A Delsarte–Yudin test of the roots of A₁₀ as a ground state of exp(−r²) on S⁹

N = 110 classical particles lie on the unit sphere in ℝ¹⁰, and r is the chord between two. The energy E sums exp(−r²) over all 5995 pairs, and E₀ is its minimum. The candidate is the roots of A₁₀, normalized.

Bounds are rounded outwards (lower ones down, upper ones up). Unlike other decimals, differences from a bound (also as percentages) use its printed value, and shares of the slack are rounded so that they add up.

The Coxeter number is 11, so there are 10 × 11 roots. Each has its negative, 2 × 11 − 4 = 18 roots at 60°, as many at 120°, and the rest at 90°.

With t = x·y = 1 − r²/2, a pair has f(t) = exp(2t − 2). The zonal polynomials of S⁹ are P₁ = t, P₂ = (10t² − 1)/9, P₃ = (4t³ − t)/3, P₄ = (56t⁴ − 24t² + 1)/33, P₅ = (224t⁵ − 140t³ + 15t)/99, … Decimals are calculated from unrounded values, and then rounded.
t | partners n | f | P₂ | P₃ | P₄ | P₅
−1 | 1 | 0.01831564 | 1 | −1 | 1 | −1
−1/2 | 18 | 0.04978707 | 1/6 | 0 | −1/22 | 1/33
0 | 72 | 0.1353353 | −1/9 | 0 | 1/33 | 0
1/2 | 18 | 0.3678794 | 1/6 | 0 | −1/22 | −1/33
So E/N = ½ Σ n f = 8.640227. The candidate's structure factors S_k = 1 + Σ n P_k are S₁ = 0, S₂ = 0, S₃ = 0, S₄ = 28/11, S₅ = 0, so it's a 3-design. Any configuration's S_k are sums of squares, and for h = Σ c_k P_k,
2E/N = 110c₀ − h(1) + Σ n (f − h) + Σ_(k≥1) c_k S_k.
A bound needs h ≤ f and c₁, c₂, … ≥ 0.

Interpolating f at its own −1, −1/2, −1/2, 0, 0, 1/2, 1/2 gives Newton coefficients 0.01831564, 0.06294286, 0.07326256, 0.06978203, 0.04242534, 0.02336967, 0.009649681, and h = 0.1647603 + 0.3191061 P₁ + 0.2805123 P₂ + 0.1529091 P₃ + 0.05870376 P₄ + 0.01672578 P₅ + 0.003080144 P₆. It proves E₀/N ≥ 8.5639, and misses the candidate by (c₄S₄ + c₆S₆)/2 ≈ 0.0763.

In an ideal 4-design, the 109 partners would have Σt = −1, Σt² = 10, Σt³ = −1, Σt⁴ = 7/4. Radau quadrature puts them at −1 and the roots of 12t² − 1, that is at −1, −0.2887, 0.2887, with weights 1, 54, 54. Let h touch f nearby. The divided differences of f at −1, −1/3, −1/3, 1/3, 1/3 are
order 0: 0.01831564, 0.06948345, 0.06948345, 0.2635971, 0.2635971
order 1: 0.07675172, 0.1389669, 0.2911705, 0.5271943
order 2: 0.09332278, 0.2283054, 0.3540356
order 3: 0.101237, 0.1885953
order 4: 0.0655187
Newton's products expand as
t + 1 = 1 + P₁
(t + 1)(t + 1/3) = 13/30 + (4/3) P₁ + (9/10) P₂
(t + 1)(t + 1/3)² = 5/18 + (37/36) P₁ + (3/2) P₂ + (3/4) P₃
(t + 1)(t + 1/3)²(t − 1/3) = 11/1080 + (5/27) P₁ + (41/70) P₂ + P₃ + (33/56) P₄
So h = 0.1642959 + 0.3173643 P₁ + 0.2742212 P₂ + 0.1414464 P₃ + 0.03860923 P₄. The slack f − h = (t + 1)(t + 1/3)²(t − 1/3)² f⁽⁵⁾(ξ)/120 is nonnegative, like every derivative of f. Hence E₀/N ≥ (110c₀ − h(1))/2 ≈ (110 × 0.1642959 − 0.935937)/2, and
8.5683 ≤ E₀/N ≤ 8.6403.

These bounds differ by 0.0720, which is 21% of the 0.340 saved over random positions. Of the slack, 2.8% comes from t = −1/2, 17.0% from t = 0, 11.9% from t = 1/2 and 68.3% from S₄. The candidate is not a ground state: numerical descent reaches a verified E/N ≤ 8.5744, which is below the candidate's E/N by 0.0658, or 91% of the gap. So 8.5683 ≤ E₀/N ≤ 8.5744.

Lower degrees give 7.2 (degree 1, contacts at −0.009), 8.05 (degree 2, contacts at −1, 0.083) and 8.546 (degree 3, contacts at −0.35, 0.259).